Keeping one direction of a positive remainder for a linear rotor in an axial field

(a) A linear rotor has H = L² + V with V = −16 cos θ + 6 cos²θ, in units of its rotational constant. E₀ is its lowest energy with L_z = 2. Compare V with a solvable potential, then improve that bound by the Cauchy–Schwarz inequality.
(b) As in (a), with V = −16 cos θ + 10 cos²θ.
(c) As in (a), with V = −16 cos θ + 16 cos²θ.

Bounds are rounded outwards (lower ones down, upper ones up). Percentages come from the rounded numbers as printed.

(a) Writing ψ = f(θ) sin²θ e^(2iϕ) turns H into −∇² + V on f, where ∇²f = f″ + 5f′ cot θ, with weight sin⁵θ, and V gains the constant 6. With c = cos θ ∈ [−1, 1] and the constant 6 included, V = 6c² − 16c + 6.

Without V, H₀ has the levels n(n + 5), with φ = 1 at energy e₀ = 0 and a gap Δ = 6 above it. The remainder P = V + 4 is nonnegative,
  V + 4 = 6c² − 16c + 10 = (1 − c)(10 − 6c) ≥ 0
and dropping it gives E₀ ≥ −4.

Keep instead P ≥ |Pφ⟩⟨Pφ|/⟨P⟩ and H₀ ≥ e₀ + Δ(1 − |φ⟩⟨φ|). Their sum exceeds e₀ by at least the lower eigenvalue δ of a 2 × 2 matrix on the span of φ and Pφ, with trace Δ + ⟨P²⟩/⟨P⟩ and determinant Δ⟨P⟩. Averaging over the normalized measure, ⟨cⁿ⁺²⟩/⟨cⁿ⟩ = (n + 1)/(n + 7) and odd moments vanish, so ⟨c²⟩ = 1/7 and ⟨c⁴⟩ = 1/21. Then
  ⟨P⟩ = ⟨6c² − 16c + 10⟩ = 6/7 + 10 = 76/7
  ⟨P²⟩ = ⟨36c⁴ − 192c³ + 376c² − 320c + 100⟩ = 12/7 + 376/7 + 100 = 1088/7
  trace = 6 + (1088/7)/(76/7) = 386/19 and determinant = 456/7
so E₀ ≥ −4 + δ = −4 + 193/19 − √((193/19)² − 456/7) > −0.010. From above, φ itself gives E₀ ≤ −4 + 76/7 = 48/7 < 6.86.

Take f = 1 + 2c + c², so that f′ = (−2c − 2) sin θ. With ⟨c⁶⟩ = 5/231 as well,
  norm = ⟨c⁴ + 4c³ + 6c² + 4c + 1⟩ = 1/21 + 6/7 + 1 = 40/21
  kinetic = ⟨−4c⁴ − 8c³ + 8c + 4⟩ = −4/21 + 4 = 80/21
  potential = ⟨6c⁶ + 8c⁵ − 22c⁴ − 48c³ − 22c² + 8c + 6⟩ = 10/77 − 22/21 − 22/7 + 6 = 64/33
and E₀ ≤ (80/21 + 64/33)/(40/21) = 166/55 < 3.02.

So −0.010 ≤ E₀ ≤ 3.02, a gap of 23% of the height above the bottom of the well (13.0). Numerically (uncertified) E₀ ≈ 2.985. On the same scale the lower bounds −4.00 and −0.010 miss it by 54% and 23%, and the upper bounds 6.86 and 3.02 by 30% and 0.27%. The projection recovers 57% of what dropping P lost. Temple's inequality can't use this φ and this gap, because ⟨P⟩ ≥ Δ.

(b) With c = cos θ ∈ [−1, 1] and the constant 6 included, V = 10c² − 16c + 6.

Without V, H₀ has the levels n(n + 5), with φ = 1 at energy e₀ = 0 and a gap Δ = 6 above it. The remainder P = V + 2/5 is nonnegative,
  V + 2/5 = 10c² − 16c + 32/5 = 10(c − 4/5)² ≥ 0
and dropping it gives E₀ ≥ −2/5.

Averaging over the normalized measure, ⟨cⁿ⁺²⟩/⟨cⁿ⟩ = (n + 1)/(n + 7) and odd moments vanish, so ⟨c²⟩ = 1/7 and ⟨c⁴⟩ = 1/21. Then
  ⟨P⟩ = ⟨10c² − 16c + 32/5⟩ = 10/7 + 32/5 = 274/35
  ⟨P²⟩ = ⟨100c⁴ − 320c³ + 384c² − 1024c/5 + 1024/25⟩ = 100/21 + 384/7 + 1024/25 = 52804/525
  trace = 6 + (52804/525)/(274/35) = 38732/2055 and determinant = 1644/35
so E₀ ≥ −2/5 + δ = −2/5 + 19366/2055 − √((19366/2055)² − 1644/35) > 2.555. From above, φ itself gives E₀ ≤ −2/5 + 274/35 = 52/7 < 7.429.

Take f = 1 + 2c + c², so that f′ = (−2c − 2) sin θ. With ⟨c⁶⟩ = 5/231 as well,
  norm = ⟨c⁴ + 4c³ + 6c² + 4c + 1⟩ = 1/21 + 6/7 + 1 = 40/21
  kinetic = ⟨−4c⁴ − 8c³ + 8c + 4⟩ = −4/21 + 4 = 80/21
  potential = ⟨10c⁶ + 24c⁵ + 2c⁴ − 32c³ − 18c² + 8c + 6⟩ = 50/231 + 2/21 − 18/7 + 6 = 288/77
and E₀ ≤ (80/21 + 288/77)/(40/21) = 218/55 < 3.964.

So 2.555 ≤ E₀ ≤ 3.964, a gap of 14% of the height above the bottom of the well (10.3). Numerically (uncertified) E₀ ≈ 3.9439. On the same scale the lower bounds −0.400 and 2.555 miss it by 42% and 13%, and the upper bounds 7.429 and 3.964 by 34% and 0.20%. The projection recovers 68% of what dropping P lost. Temple's inequality can't use this φ and this gap, because ⟨P⟩ ≥ Δ.

(c) With c = cos θ ∈ [−1, 1] and the constant 6 included, V = 16c² − 16c + 6.

Without V, H₀ has the levels n(n + 5), with φ = 1 at energy e₀ = 0 and a gap Δ = 6 above it. The remainder P = V − 2 is nonnegative,
  V − 2 = 16c² − 16c + 4 = 16(c − 1/2)² ≥ 0
and dropping it gives E₀ ≥ 2.

Averaging over the normalized measure, ⟨cⁿ⁺²⟩/⟨cⁿ⟩ = (n + 1)/(n + 7) and odd moments vanish, so ⟨c²⟩ = 1/7 and ⟨c⁴⟩ = 1/21. Then
  ⟨P⟩ = ⟨16c² − 16c + 4⟩ = 16/7 + 4 = 44/7
  ⟨P²⟩ = ⟨256c⁴ − 512c³ + 384c² − 128c + 16⟩ = 256/21 + 384/7 + 16 = 1744/21
  trace = 6 + (1744/21)/(44/7) = 634/33 and determinant = 264/7
so E₀ ≥ 2 + δ = 2 + 317/33 − √((317/33)² − 264/7) > 4.21. From above, φ itself gives E₀ ≤ 2 + 44/7 = 58/7 < 8.29.

Take f = 1 + c, so that f′ = −sin θ. With the same moments,
  norm = ⟨c² + 2c + 1⟩ = 1/7 + 1 = 8/7
  kinetic = ⟨−c² + 1⟩ = −1/7 + 1 = 6/7
  potential = ⟨16c⁴ + 16c³ − 10c² − 4c + 6⟩ = 16/21 − 10/7 + 6 = 16/3
and E₀ ≤ (6/7 + 16/3)/(8/7) = 65/12 < 5.42.

So 4.21 ≤ E₀ ≤ 5.42, a gap of 13% of the height above the bottom of the well (9.17). Numerically (uncertified) E₀ ≈ 5.172. On the same scale the lower bounds 2.00 and 4.21 miss it by 35% and 10%, and the upper bounds 8.29 and 5.42 by 34% and 2.7%. The projection recovers 70% of what dropping P lost. Temple's inequality can't use this φ and this gap, because ⟨P⟩ ≥ Δ.